A sum of squares for eight Majorana fermions with six couplings

The γᵢ are Hermitian, with γᵢγⱼ + γⱼγᵢ = 2δᵢⱼ, and act on 16 states, of both fermion parities. A string is a Hermitian product such as iγ₁γ₂, and squares to 1. Enclose the lowest eigenvalue E₀ of
  (a) H = iγ₁γ₇ + 4iγ₆γ₈ − γ₁γ₃γ₄γ₆ + 4γ₁γ₅γ₆γ₈ + 3γ₂γ₅γ₆γ₈ + 4γ₃γ₅γ₆γ₇
  (b) H = iγ₁γ₇ + iγ₆γ₈ − γ₁γ₃γ₄γ₆ + γ₁γ₅γ₆γ₈ + γ₂γ₅γ₆γ₈ − γ₃γ₅γ₆γ₇

Bounds are rounded outwards (lower ones down, upper ones up). Unless stated otherwise, percentages come from the rounded numbers as printed.

(a) Giving each term its own lowest eigenvalue, E₀ ≥ −17. The aim is to write the energy as a constant plus squares A†A, whose means cannot be negative. Take
  A₁ = 6 + 4iγ₁γ₅ + 2iγ₁γ₃γ₅γ₆ − 3iγ₃γ₄γ₆γ₇ + 2iγ₅γ₆γ₇γ₈ + 3γ₁γ₃γ₇γ₈ + 3γ₂γ₃γ₇γ₈
    A₁†A₁ = 87 + 48iγ₁γ₅ + 28γ₁γ₃γ₇γ₈ + 36γ₂γ₃γ₇γ₈ − 16γ₁γ₆γ₇γ₈ + 24iγ₁γ₂γ₃γ₅γ₇γ₈ − 12γ₁γ₄γ₅γ₇ + 12iγ₁γ₂γ₅γ₆γ₇γ₈ + 12γ₃γ₄γ₅γ₈
  A₂ = 1 − 10γ₁γ₃γ₄γ₆ + iγ₃γ₄γ₆γ₇ − 4iγ₁γ₃γ₄γ₈ + 3γ₁γ₄γ₅γ₇ − 3γ₃γ₄γ₅γ₈ − 3γ₁γ₂γ₃γ₄γ₅γ₈
    A₂†A₂ = 145 − 20γ₁γ₃γ₄γ₆ + 6γ₁γ₄γ₅γ₇ − 6γ₃γ₄γ₅γ₈ + 20iγ₁γ₇ + 80iγ₆γ₈ + 60γ₃γ₅γ₆γ₇ + 60γ₁γ₅γ₆γ₈ + 60γ₂γ₅γ₆γ₈ + 8γ₁γ₆γ₇γ₈ − 6iγ₁γ₂γ₅γ₆γ₇γ₈ − 24iγ₁γ₅ − 24iγ₂γ₅ − 18γ₁γ₃γ₇γ₈ − 18γ₂γ₃γ₇γ₈
  A₃ = 9iγ₆γ₈ − 8γ₂γ₅γ₆γ₈ − 6iγ₁γ₅ + 6γ₂γ₃γ₇γ₈
    A₃² = 217 + 144iγ₂γ₅ + 108γ₁γ₅γ₆γ₈ + 96γ₃γ₅γ₆γ₇ − 72iγ₁γ₂γ₃γ₅γ₇γ₈
Let W = 3A₁†A₁ + 6A₂†A₂ + A₃², and compare it with the energy term by term:
operator | coefficient in W | in 120H
iγ₁γ₇ | 6·20 = 120 | 120
iγ₆γ₈ | 6·80 = 480 | 480
γ₁γ₃γ₄γ₆ | 6·(−20) = −120 | −120
γ₁γ₅γ₆γ₈ | 6·60 + 108 = 468 | 480
γ₂γ₅γ₆γ₈ | 6·60 = 360 | 360
γ₃γ₅γ₆γ₇ | 6·60 + 96 = 456 | 480
iγ₁γ₅ | 3·48 + 6·(−24) = 0 | 0
γ₁γ₃γ₇γ₈ | 3·28 + 6·(−18) = −24 | 0
γ₂γ₃γ₇γ₈ | 3·36 + 6·(−18) = 0 | 0
γ₁γ₆γ₇γ₈ | 3·(−16) + 6·8 = 0 | 0
iγ₁γ₂γ₃γ₅γ₇γ₈ | 3·24 − 72 = 0 | 0
γ₁γ₄γ₅γ₇ | 3·(−12) + 6·6 = 0 | 0
iγ₁γ₂γ₅γ₆γ₇γ₈ | 3·12 + 6·(−6) = 0 | 0
γ₃γ₄γ₅γ₈ | 3·12 + 6·(−6) = 0 | 0
iγ₂γ₅ | 6·(−24) + 144 = 0 | 0
1 | 3·87 + 6·145 + 217 = 1348 | 0
So 120H = W − 1348 + 12γ₁γ₅γ₆γ₈ + 24γ₃γ₅γ₆γ₇ + 24γ₁γ₃γ₇γ₈. As ⟨W⟩ ≥ 0 and no string's mean exceeds 1 in size, E₀ ≥ (−1348 − 12 − 24 − 24)/120 = −176/15 ≥ −11.7334.

For an upper bound, start from the uniform mixture with γ₁γ₃γ₄γ₆ = 1, γ₃γ₅γ₆γ₇ = γ₁γ₅γ₆γ₈ = −1. With c = cos θ and s = sin θ, U = exp(iθG/2) has U†PU = cP + i·sPG if P anticommutes with G. Apply U in turn for
  G = γ₁γ₃γ₄γ₈, c₁ = 4/5, s₁ = 3/5
  G = iγ₁γ₂, c₂ = 15/17, s₂ = 8/17
Only products of the fixed strings have nonzero means in the starting state, so ⟨iγ₁γ₇⟩ = 0, ⟨iγ₆γ₈⟩ = −s₁ = −3/5, ⟨γ₁γ₃γ₄γ₆⟩ = c₁c₂ = 12/17, ⟨γ₁γ₅γ₆γ₈⟩ = −c₂ = −15/17, ⟨γ₂γ₅γ₆γ₈⟩ = −s₂ = −8/17, ⟨γ₃γ₅γ₆γ₇⟩ = −c₁ = −4/5. This gives ⟨H⟩ = 4·(−3/5) − 12/17 + 4·(−15/17) + 3·(−8/17) + 4·(−4/5) = −956/85 ≤ −11.2470.

Hence −11.7334 ≤ E₀ ≤ −11.2470, a gap of 4.3% of the trial energy's depth below the spectrum's mean (at 0). Numerically (uncertified) E₀ ≈ −11.4694, so the lower bound has 54% of the slack. Of the unrounded lower bound's slack in the ground state, in shares rounded to add up, the squares in turn hold 17%, 17%, 7%, and the leftover terms 59%.

(b) Term by term, E₀ ≥ −6. Take
  A₁ = 1 − 4γ₃γ₅γ₆γ₇ − iγ₁γ₃γ₅γ₆ + iγ₃γ₅γ₇γ₈ − γ₁γ₄γ₅γ₇ + γ₁γ₃γ₇γ₈ + γ₂γ₃γ₇γ₈
    A₁†A₁ = 22 − 8γ₃γ₅γ₆γ₇ − 2γ₁γ₄γ₅γ₇ + 2γ₁γ₃γ₇γ₈ + 2γ₂γ₃γ₇γ₈ + 8iγ₁γ₇ + 8iγ₆γ₈ − 8γ₁γ₃γ₄γ₆ + 8γ₁γ₅γ₆γ₈ + 8γ₂γ₅γ₆γ₈ + 2γ₁γ₆γ₇γ₈ − 2iγ₁γ₂γ₅γ₆γ₇γ₈ − 2iγ₁γ₅ − 2iγ₂γ₅ − 2γ₃γ₄γ₅γ₈
  A₂ = 1 − iγ₁γ₃γ₅γ₆ + iγ₃γ₅γ₇γ₈ − 2γ₂γ₃γ₇γ₈ + γ₁γ₂γ₃γ₄γ₅γ₈
    A₂†A₂ = 8 − 4γ₂γ₃γ₇γ₈ + 2γ₁γ₆γ₇γ₈ + 4iγ₁γ₂γ₅γ₆γ₇γ₈ + 4iγ₂γ₅ + 4γ₁γ₄γ₅γ₇
  A₃ = 2 + 5iγ₁γ₅ + 2iγ₁γ₃γ₄γ₈ − 2iγ₃γ₅γ₇γ₈ + 3iγ₅γ₆γ₇γ₈
    A₃†A₃ = 46 + 20iγ₁γ₅ + 20γ₃γ₄γ₅γ₈ − 20γ₁γ₃γ₇γ₈ − 30γ₁γ₆γ₇γ₈ − 8γ₁γ₄γ₅γ₇
Let W = 10A₁†A₁ + 5A₂†A₂ + A₃†A₃:
operator | in W | in 80H
iγ₁γ₇ | 10·8 = 80 | 80
iγ₆γ₈ | 10·8 = 80 | 80
γ₁γ₃γ₄γ₆ | 10·(−8) = −80 | −80
γ₁γ₅γ₆γ₈ | 10·8 = 80 | 80
γ₂γ₅γ₆γ₈ | 10·8 = 80 | 80
γ₃γ₅γ₆γ₇ | 10·(−8) = −80 | −80
γ₁γ₄γ₅γ₇ | 10·(−2) + 5·4 − 8 = −8 | 0
γ₁γ₃γ₇γ₈ | 10·2 − 20 = 0 | 0
γ₂γ₃γ₇γ₈ | 10·2 + 5·(−4) = 0 | 0
γ₁γ₆γ₇γ₈ | 10·2 + 5·2 − 30 = 0 | 0
iγ₁γ₂γ₅γ₆γ₇γ₈ | 10·(−2) + 5·4 = 0 | 0
iγ₁γ₅ | 10·(−2) + 20 = 0 | 0
iγ₂γ₅ | 10·(−2) + 5·4 = 0 | 0
γ₃γ₄γ₅γ₈ | 10·(−2) + 20 = 0 | 0
1 | 10·22 + 5·8 + 46 = 306 | 0
So 80H = W − 306 + 8γ₁γ₄γ₅γ₇. Thus E₀ ≥ (−306 − 8)/80 = −3.925.

For an upper bound, start from the uniform mixture with iγ₂γ₅ = iγ₁γ₇ = iγ₆γ₈ = −1. Apply U in turn for
  G = iγ₁γ₂, c₁ = 15/17, s₁ = −8/17
  G = γ₃γ₅γ₇γ₈, c₂ = 15/17, s₂ = 8/17
  G = γ₁γ₃γ₄γ₈, c₃ = 24/25, s₃ = −7/25
Then ⟨iγ₁γ₇⟩ = −c₁c₂c₃ = −216/289, ⟨iγ₆γ₈⟩ = −c₂c₃ = −72/85, ⟨γ₁γ₃γ₄γ₆⟩ = −c₂s₃ = 21/85, ⟨γ₁γ₅γ₆γ₈⟩ = s₁ = −8/17, ⟨γ₂γ₅γ₆γ₈⟩ = −c₁c₃ = −72/85, ⟨γ₃γ₅γ₆γ₇⟩ = s₂c₃ = 192/425. This gives ⟨H⟩ = −216/289 − 72/85 − 21/85 − 8/17 − 72/85 − 192/425 ≤ −3.6109.

Hence −3.925 ≤ E₀ ≤ −3.6109, a gap of 8.7% of the trial energy's depth below the spectrum's mean (at 0). Numerically E₀ ≈ −3.8315, so the upper bound has 70% of the slack. The squares hold 4%, 40%, 18%, and the leftover terms 38%.